Local-energy lower bounds in the S sector of charges −3, −1, +6 with masses 6, 1, 6

Particles 1, 2 and 3 have charges −3, −1, +6 and masses 6, 1, 6, and move in continuous space. With ħ = 1,
H = p₁²/12 + p₂²/2 + p₃²/12 − 18/r₁ − 6/r₂ + 3/r₁₂,
where r₁ and r₂ are measured from particle 3 and p₃ = −p₁ − p₂.
The S sector has L = 0 and even parity. Its continuum starts at E∞ = −486, the 1s energy of the pair (1, 3), whose reduced mass is 3. Bound the bottom E₁ of its spectrum from below without knowing any higher level, with gaps relative to the binding energy B = E∞ − E₁.

Bounds and the final range are rounded outwards (lower ends down, upper ends up). Gaps come from the printed numbers.

Barta's inequality. Take φ = exp(−S), which needn't be normalizable. Writing ψ = φf gives ⟨H⟩ = ∫ |φ|² Σᵢ|∇ᵢf|²/(2mᵢ) + ⟨Hφ/φ⟩, so E₁ is at least the infimum of the local energy Hφ/φ = V + Σᵢ(ΔᵢS − |∇ᵢS|²)/(2mᵢ). The poles of the potential V cancel if S's slope in each distance is exactly that pair's reduced mass times its attraction, here 3 × 18, (6/7) × 6 and −(6/7) × 3. That gives S₀ = 54r₁ + (36/7)r₂ − (18/7)r₁₂ and, with θᵢ the angle at particle i,
Hφ/φ = −3537/7 + (162/7) cos θ₁ + (648/49) cos θ₂ − (324/7) cos θ₃.
This is least on a straight line, since a stationary triangle would need all three cosines' coefficients to share a strict sign. With particle 1, 2 or 3 in the middle it is −27513/49, −26541/49 or −20709/49, so E₁ ≥ −27513/49. Dropping the repulsion and p₃² gives −990, which is worse. From above, 111 Hylleraas terms give E₁ ≤ −490.1602, which sets the scale B ≈ 4.160.

Cubic corrections. Take S = S₀ + P/(ℓ² + r₁² + r₂²) with ℓ = 0.04, where the cubic P leaves those slopes unchanged wherever two particles meet. Hφ/φ is concave in P, so the best P solves a convex problem. Its terms were dropped one at a time, always the one least missed on a sample of triangles. The table admits them in the reverse order, and gives the best bound so far:
term added | E₁ ≥ | gap/B
r₂(r₁² − r₁₂²) | −27513/49 | 17
r₂² | −557 | 16
r₁³ | −533.1 | 10
[r₁r₂(r₁ + r₂ − r₁₂) + r₁₂(r₁² + r₂²)/2] | −503 | 3.1
r₂³ | −499.46 | 2.2
r₁(r₂² − r₁₂²) | −498.23 | 1.9
r₁₂³ | −494.96 | 1.2
r₁² | −492.62 | 0.59
r₁₂² | −492.58 | 0.58
r₁₂(r₁² − r₂²) | −492.57 | 0.58
With all the terms, ℓ = 0.09 gives −494.08, ℓ = 0.2 gives −501.1 and ℓ = 0.5 gives −515.9.

Certificates. Clearing denominators turns Hφ/φ − E into a polynomial of degree 11, and its Bernstein coefficients are checked to be nonnegative on boxes of size and shape that cover all triangles, however large. With P's coefficients rounded, which can cost a little,
P = 0.09r₂² − 6.1r₁³ − 3.4r₂(r₁² − r₁₂²) proves E₁ ≥ −533.2;
P = 0.0373r₂² − 5.59r₁³ − 2.36r₂(r₁² − r₁₂²) + 1.27[r₁r₂(r₁ + r₂ − r₁₂) + r₁₂(r₁² + r₂²)/2] proves E₁ ≥ −503.1;
P = 0.202r₁² + 0.09395r₂² − 4.993r₁³ − 2.084r₂³ − 0.6809r₁₂³ − 1.093r₁(r₂² − r₁₂²) − 2.675r₂(r₁² − r₁₂²) + 2.012[r₁r₂(r₁ + r₂ − r₁₂) + r₁₂(r₁² + r₂²)/2] proves E₁ ≥ −492.63. On a few triangles, the local energy of S₀ compares as follows with that for the last P, whose three parts use the unrounded slopes:
r₁, r₂, r₁₂ | Hφ/φ for S₀ | S's three slopes | V | terms linear in S | quadratic term | Hφ/φ
0.01, 0.02, 0.01 | −561.5 | 55.0, 5.70, −2.01 | −1800.0 | 1947.9 | −584.9 | −437.0
0.01, 0.02, 0.02 | −499.5 | 55.0, 6.03, −1.69 | −1950.0 | 2101.7 | −528.1 | −376.4
0.01, 0.05, 0.04 | −561.5 | 54.3, 4.16, −0.211 | −1845.00 | 1897.03 | −541.17 | −489.14
0.01, 0.05, 0.06 | −422.6 | 54.2, 4.59, 0.195 | −1870.0 | 1895.8 | −463.8 | −438.0
0.02, 0.01, 0.01 | −541.7 | 54.6, 5.58, −2.16 | −1200.0 | 1302.2 | −560.6 | −458.4
0.02, 0.03, 0.04 | −466.2 | 54.1, 5.75, −0.847 | −1025.0 | 1075.3 | −485.0 | −434.7
0.04, 0.05, 0.01 | −561.5 | 52.5, 4.48, −1.97 | −270.000 | 314.063 | −520.338 | −476.275
0.05, 0.02, 0.04 | −518.1 | 50.6, 5.77, −1.17 | −585.0 | 629.8 | −471.9 | −427.1

What holds the cubic bound down at ℓ = 0.04. The dual optimum (uncertified) is a distribution over the triangles where Hφ/φ is least. Each row merges nearby triangles and shows the heaviest:
weight | r₁, r₂, r₁₂
70% | infinitely large, as ≈ 0 : 1.00 : 1.00 (flat)
21% | 0.026, 0.089, 0.100
4% | 0.0143, 0.0676, 0.0533 (flat)
3% | infinitely large, as 1.00 : 1.00 : ≈ 0 (flat)
1% | 0.0257, 0.0257, ≈ 0 (flat)
1% | all others

Higher degrees. Take S = S₀ + P/(ℓ² + r₁² + r₂²)ⁿ, with P of degree 2n + 1 and ℓ from a coarse scan:
n | coefficients | ℓ | E₁ ≥ | gap/B | seconds
1 | 10 | 0.04 | −492.57 | 0.58 | 1
2 | 40 | 0.04 | −490.315 | 0.037 | 9
3 | 98 | 0.04 | −490.1935 | 0.0080 | 70
So −490.1935 ≤ E₁ ≤ −490.1602. The binding energy lies between 4.1602 and 4.1935.